Hydrogen in a hard sphere with a cubic field and a magnetic field

In atomic units and without spin, H = ½(p + A)² − 1/r + 0.9(x⁴ + y⁴ + z⁴ − 3x²y² − 3y²z² − 3z²x²), with A = ½(−y, x, 0), in the continuum ball r < 2, with ψ = 0 at its wall. Enclose E, the lowest level with L_z ≡ 0 mod 4 and odd parity in z. Levels are counted within that sector.

Bounds are rounded outwards (lower ones and floors down, upper ones up). Gaps come from the printed numbers.

Split off U = 0.9(x⁴ + y⁴ + z⁴ − 3x²y² − 3y²z² − 3z²x²) + 0.125(x² + y²), which is at least −9.6 in the ball. The rest, including ½L_z, separates, and local energies bound its first levels:
level | orbital (m) | at least | with U = −9.6
1 | 2p (0) | 1.576 | −8.024
2 | 4f (0) | 5.342 | −4.258
3 | 3p (0) | 6.269 | −3.331
4 | 6h (−4) | 8.245 | −1.355
5 | 6h (0) | 10.245 | 0.645
6 | 6h (4) | 12.245 | 2.645
7 | 5f (0) | 12.631 | 3.031
8 | 4p (0) | 13.510 | 3.910
9 | 8k (−4) | 14.326 | 4.726
10 | 8k (0) | 16.326 | 6.726
11 | 7h (−4) | 18.185 | 8.585

Try f = r(2 − r)Y(1, 0), where Y(ℓ, m) are normalized spherical harmonics with Condon–Shortley signs.
  (x⁴ + y⁴ + z⁴ − 3x²y² − 3y²z² − 3z²x²)Y(1, 0) = r⁴[(4√21/63)Y(3, 0) + (√2310/462)Y(5, 4) + (5√33/99)Y(5, 0) + (√2310/462)Y(5, −4)], and ⟨r⁴⟩ = 112/33.
  (x² + y²)Y(1, 0) = r²[(2/5)Y(1, 0) − (2√21/35)Y(3, 0)], and ⟨r²⟩ = 5/3.
With ⟨½p²⟩ = 21/8 and ⟨1/r⟩ = 7/8, E ≤ 2.625 − 0.875 + 1/12 ≤ 1.834, and the variance is 5.180. Temple's bound E ≥ ⟨H⟩ − variance/(ρ − ⟨H⟩) needs a floor ρ under level 2 but above ⟨H⟩, and −4.258 is too low.

To raise it, replace U by sU − 9.6(1 − s), so that every level rises with s. A floor ρ for one level then stays valid at larger s. There, each negative root of (H − ρ)v = μ(H − ρ)²v in a basis gives a floor ρ + 1/μ for one of the levels below (Lehmann). With 144 polynomials, and each s chosen beforehand from their Ritz values:
s | floor used | new floors, from level 1 | seconds, given the matrices
0.15 | 8.585 for level 11 | −6.580, −2.723, −1.875, 0.002, 2.208, 3.997, 4.557, 5.378, 6.076, 8.307 | 0.01
0.35 | 8.307 for level 10 | −4.673, −0.757, 0.094, 1.797, 4.264, 5.777, 6.531, 7.391, 7.864 | 0.01
0.4 | 7.391 for level 8 | −4.199, −0.280, 0.590, 2.244, 4.772, 6.220, 7.014 | 0.01
0.45 | 7.014 for level 7 | −3.727, 0.193, 1.089, 2.690, 5.277, 6.662 | 0.009
0.55 | 6.662 for level 6 | −2.786, 1.124, 2.088, 3.580, 6.277 | 0.01
0.8 | 6.277 for level 5 | −0.454, 3.389, 4.583, 5.797 | 0.01
0.9 | 5.797 for level 4 | 0.470, 4.277, 5.573 | 0.01
1 | 5.573 for level 3 | 1.388, 5.156 | 0.008
With ρ = 5.156 as the floor for level 2, the single function f gives about 1.8333 − 5.180/3.323, so E ≥ 0.2. Four orthogonal functions, each normalized, do better:
function | row of H | row of H² | coefficient
r(2 − r)Y(1, 0) | 1.833, 1.007, 1.053, 1.159 | 8.541, 18.865, 12.886, 22.121 | 30
r(2 − r)(r − 5/4)Y(1, 0) | 1.007, 7.129, 1.062, 1.346 | 18.865, 90.605, 23.738, 41.144 | −6
r³(2 − r)Y(3, 0) | 1.053, 1.062, 7.278, 0.941 | 12.886, 23.738, 89.501, 28.019 | −1
r⁵(2 − r)Y(5, 0) | 1.159, 1.346, 0.941, 13.706 | 22.121, 41.144, 28.019, 316.553 | −1
That mixture has ⟨H⟩ ≈ 1462.866/938 ≈ 1.560, ⟨H²⟩ ≈ 3297.536/938 ≈ 3.515 and variance 1.08, so 1.25 ≤ E ≤ 1.56.

Lehmann's lower bound is Temple's for the best mixture. Here it and Ritz's upper bound use polynomials in r, x, y and z that vanish at the wall, and Δ ≈ 3.77 is the distance to level 2.
degree | functions | Lehmann from 5.156 | Ritz | gap/Δ | seconds, given the matrices
2 | 1 | 0.2 | 1.9 | 0.45 | 0.007
3 | 2 | 1.18 | 1.65 | 0.12 | 0.004
4 | 4 | 1.23 | 1.52 | 0.077 | 0.004
5 | 6 | 1.29 | 1.51 | 0.058 | 0.006
6 | 11 | 1.324 | 1.417 | 0.025 | 0.004
8 | 24 | 1.3835 | 1.3912 | 0.0020 | 0.008
10 | 45 | 1.3859 | 1.3890 | 8.2e-4 | 0.005
12 | 76 | 1.38838 | 1.38853 | 4.0e-5 | 0.01
15 | 144 | 1.3884925 | 1.3884985 | 1.6e-6 | 0.02
The first floor, −4.258, is below E itself.

The best function has ⟨x⁴ + y⁴ + z⁴ − 3x²y² − 3y²z² − 3z²x²⟩ ≈ −0.598 (f has 0) and ⟨x² + y²⟩ ≈ 0.758 (f has 0.667), and its largest weights are 0.9555 on Y(1, 0), 0.0312 on Y(3, 0), 0.0064 on Y(5, 0), 0.0047 on Y(5, −4) and 0.0017 on Y(5, 4) (uncertified).

Scaling the applied fields:
factor | steps in s | level 2's floor before | after | lower | upper
0.1 | 1 | 4.382 | 5.198 | 1.57371 | 1.57372
0.3 | 1 | 2.462 | 5.456 | 1.55656 | 1.55657
0.7 | 6 | −1.378 | 5.359 | 1.47992 | 1.47993
1 | 8 | −4.258 | 5.156 | 1.38849 | 1.38850
1.3 | 5 | −7.138 | 2.044 | 1.26498 | 1.26520